An exotic atom with one τ⁻, one p̄ and one K⁻ around a charge 10

One τ⁻, one p̄ and one K⁻, with masses rounded to 11/3, 15/8 and 1, move in the continuum around a fixed point charge, with Coulomb forces alone: H = Σ (pᵢ²/(2mᵢ) − 10/rᵢ) + Σ 1/rᵢⱼ. Bound the lowest energy E.

Final and intermediate bounds are rounded outwards (lower ones down, upper ones up). Gaps come from the printed bounds.

1. No repulsion. The 1s orbitals have exponents 110/3, 75/4 and 10 and energies −550/3, −375/4 and −50, so E ≥ −550/3 − 375/4 − 50 = −3925/12 ≥ −327.09.

2. Pair projections. By Cauchy–Schwarz, 1/rᵢⱼ is at least 1/⟨rᵢⱼ⟩ times the projector on both being in 1s. For 1s exponents a and b, ⟨r⟩ = 3/(2a) + 3/(2b) − (3a² + 7ab + 3b²)/(2(a + b)³). With lengths in units of 1/10:
τ⁻p̄: ⟨r⟩ = 3/(22/3) + 3/(15/4) − (3·(11/3)² + 7·(11/3)·(15/8) + 3·(15/8)²)/(2·(133/24)³) ≤ 0.9183, and 10/0.9183 ≥ 10.889
τ⁻K⁻: ⟨r⟩ = 3/(22/3) + 3/2 − (3·(11/3)² + 7·(11/3) + 3·1²)/(2·(14/3)³) ≤ 1.570, and 10/1.570 ≥ 6.369
p̄K⁻: ⟨r⟩ = 3/(15/4) + 3/2 − (3·(15/8)² + 7·(15/8) + 3·1²)/(2·(23/8)³) ≤ 1.739, and 10/1.739 ≥ 5.750
Leaving 1s costs at least 137.5 for τ⁻, 70.31 for p̄ and 37.5 for K⁻. The projectors commute, so it's enough to list the extra energy by how many of each species stay in 1s:
(1, 1, 1): 10.889 + 6.369 + 5.750 = 23.008
(1, 1, 0): 37.5 + 10.889 = 48.389
(1, 0, 1): 70.31 + 6.369 = 76.679
(0, 1, 1): 137.5 + 5.750 = 143.25
In all other cases the excitations alone cost more than the first row. The least is at (1, 1, 1), so E ≥ −3925/12 + 23.008 ≥ −304.08.

3. A trial state. The orbital e^(−ar) has ⟨p²⟩ = a² and ⟨1/r⟩ = a, and repels e^(−br) by ab(a² + 3ab + b²)/(a + b)³. Use e^(−36r) for τ⁻, e^(−17r) for p̄ and e^(−8.6r) for K⁻.
τ⁻: 36²/(22/3) − 10·36 ≤ −183.27
p̄: 17²/(15/4) − 10·17 ≤ −92.93
K⁻: 8.6²/2 − 10·8.6 = −49.02
τ⁻p̄: ⟨1/r⟩ = 36·17·(36² + 3·36·17 + 17²)/53³ ≤ 14.063
τ⁻K⁻: ⟨1/r⟩ = 36·8.6·(36² + 3·36·8.6 + 8.6²)/44.6³ ≤ 8.023
p̄K⁻: ⟨1/r⟩ = 17·8.6·(17² + 3·17·8.6 + 8.6²)/25.6³ ≤ 6.985
E ≤ −183.27 − 92.93 − 49.02 + 14.063 + 8.023 + 6.985 ≤ −296.14.

Result: −304.08 ≤ E ≤ −296.14. The gap is 25.7% of the trial energy's rise above step 1, 30.95. The trial orbitals correspond to charges of about 9.82 for τ⁻, 9.07 for p̄ and 8.60 for K⁻. Each particle outside 1s adds at least 25.3 in step 2, where (1, 1, 0) is the cheapest of all cases, so their mean number in the ground state is at most 7.94/25.3 ≤ 0.32.

Second case. One τ⁻, one p̄ and one K⁻, with masses rounded to 11/3, 15/8 and 1, move in the continuum around a fixed point charge, with Coulomb forces alone: H = Σ (pᵢ²/(2mᵢ) − 12/rᵢ) + Σ 1/rᵢⱼ.

1. No repulsion. The 1s orbitals have exponents 44, 45/2 and 12 and energies −264, −135 and −72, so E ≥ −264 − 135 − 72 = −471.

2. Pair projections. With lengths in units of 1/12:
τ⁻p̄: ⟨r⟩ = 3/(22/3) + 3/(15/4) − (3·(11/3)² + 7·(11/3)·(15/8) + 3·(15/8)²)/(2·(133/24)³) ≤ 0.9183, and 12/0.9183 ≥ 13.067
τ⁻K⁻: ⟨r⟩ = 3/(22/3) + 3/2 − (3·(11/3)² + 7·(11/3) + 3·1²)/(2·(14/3)³) ≤ 1.570, and 12/1.570 ≥ 7.643
p̄K⁻: ⟨r⟩ = 3/(15/4) + 3/2 − (3·(15/8)² + 7·(15/8) + 3·1²)/(2·(23/8)³) ≤ 1.739, and 12/1.739 ≥ 6.900
Leaving 1s costs at least 198 for τ⁻, 101.25 for p̄ and 54 for K⁻.
(1, 1, 1): 13.067 + 7.643 + 6.900 = 27.61
(1, 1, 0): 54 + 13.067 = 67.067
(1, 0, 1): 101.25 + 7.643 = 108.893
(0, 1, 1): 198 + 6.900 = 204.9
In all other cases the excitations alone cost more than the first row. The least is at (1, 1, 1), so E ≥ −471 + 27.61 = −443.39.

3. A trial state. Use e^(−44r) for τ⁻, e^(−21r) for p̄ and e^(−10.6r) for K⁻.
τ⁻: 44²/(22/3) − 12·44 = −264
p̄: 21²/(15/4) − 12·21 = −134.4
K⁻: 10.6²/2 − 12·10.6 = −71.02
τ⁻p̄: ⟨1/r⟩ = 44·21·(44² + 3·44·21 + 21²)/65³ ≤ 17.325
τ⁻K⁻: ⟨1/r⟩ = 44·10.6·(44² + 3·44·10.6 + 10.6²)/54.6³ ≤ 9.879
p̄K⁻: ⟨1/r⟩ = 21·10.6·(21² + 3·21·10.6 + 10.6²)/31.6³ ≤ 8.615
E ≤ −264 − 134.4 − 71.02 + 17.325 + 9.879 + 8.615 ≤ −433.60.

Result: −443.39 ≤ E ≤ −433.60. The gap is 26.2% of the trial energy's rise above step 1, 37.4. The trial orbitals correspond to charges of about 12.0 for τ⁻, 11.2 for p̄ and 10.6 for K⁻. Each particle outside 1s adds at least 39.4 in step 2, where (1, 1, 0) is the cheapest of all cases, so their mean number in the ground state is at most 9.79/39.4 ≤ 0.25.

Third case. One τ⁻, one p̄ and one K⁻, with masses rounded to 11/3, 15/8 and 1, move in the continuum around a fixed point charge, with Coulomb forces alone: H = Σ (pᵢ²/(2mᵢ) − 30/rᵢ) + Σ 1/rᵢⱼ.

1. No repulsion. The 1s orbitals have exponents 110, 225/4 and 30 and energies −1650, −3375/4 and −450, so E ≥ −1650 − 3375/4 − 450 = −11775/4 ≥ −2943.8.

2. Pair projections. With lengths in units of 1/30:
τ⁻p̄: ⟨r⟩ = 3/(22/3) + 3/(15/4) − (3·(11/3)² + 7·(11/3)·(15/8) + 3·(15/8)²)/(2·(133/24)³) ≤ 0.9183, and 30/0.9183 ≥ 32.66
τ⁻K⁻: ⟨r⟩ = 3/(22/3) + 3/2 − (3·(11/3)² + 7·(11/3) + 3·1²)/(2·(14/3)³) ≤ 1.570, and 30/1.570 ≥ 19.10
p̄K⁻: ⟨r⟩ = 3/(15/4) + 3/2 − (3·(15/8)² + 7·(15/8) + 3·1²)/(2·(23/8)³) ≤ 1.739, and 30/1.739 ≥ 17.25
Leaving 1s costs at least 1237.5 for τ⁻, 632.8 for p̄ and 337.5 for K⁻.
(1, 1, 1): 32.66 + 19.10 + 17.25 = 69.01
(1, 1, 0): 337.5 + 32.66 = 370.16
(1, 0, 1): 632.8 + 19.10 = 651.9
(0, 1, 1): 1237.5 + 17.25 = 1254.75
In all other cases the excitations alone cost more than the first row. The least is at (1, 1, 1), so E ≥ −11775/4 + 69.01 ≥ −2874.8.

3. A trial state. Use e^(−110r) for τ⁻, e^(−55r) for p̄ and e^(−29r) for K⁻.
τ⁻: 110²/(22/3) − 30·110 = −1650
p̄: 55²/(15/4) − 30·55 ≤ −843.3
K⁻: 29²/2 − 30·29 = −449.5
τ⁻p̄: ⟨1/r⟩ = 110·55·(110² + 3·110·55 + 55²)/165³ ≤ 44.82
τ⁻K⁻: ⟨1/r⟩ = 110·29·(110² + 3·110·29 + 29²)/139³ ≤ 26.74
p̄K⁻: ⟨1/r⟩ = 55·29·(55² + 3·55·29 + 29²)/84³ ≤ 23.29
E ≤ −1650 − 843.3 − 449.5 + 44.82 + 26.74 + 23.29 ≤ −2847.9.

Result: −2874.8 ≤ E ≤ −2847.9. The gap is 28.1% of the trial energy's rise above step 1, 95.9. The trial orbitals correspond to charges of about 30.0 for τ⁻, 29.3 for p̄ and 29.0 for K⁻. Each particle outside 1s adds at least 301 in step 2, where (1, 1, 0) is the cheapest of all cases, so their mean number in the ground state is at most 26.9/301 ≤ 0.090.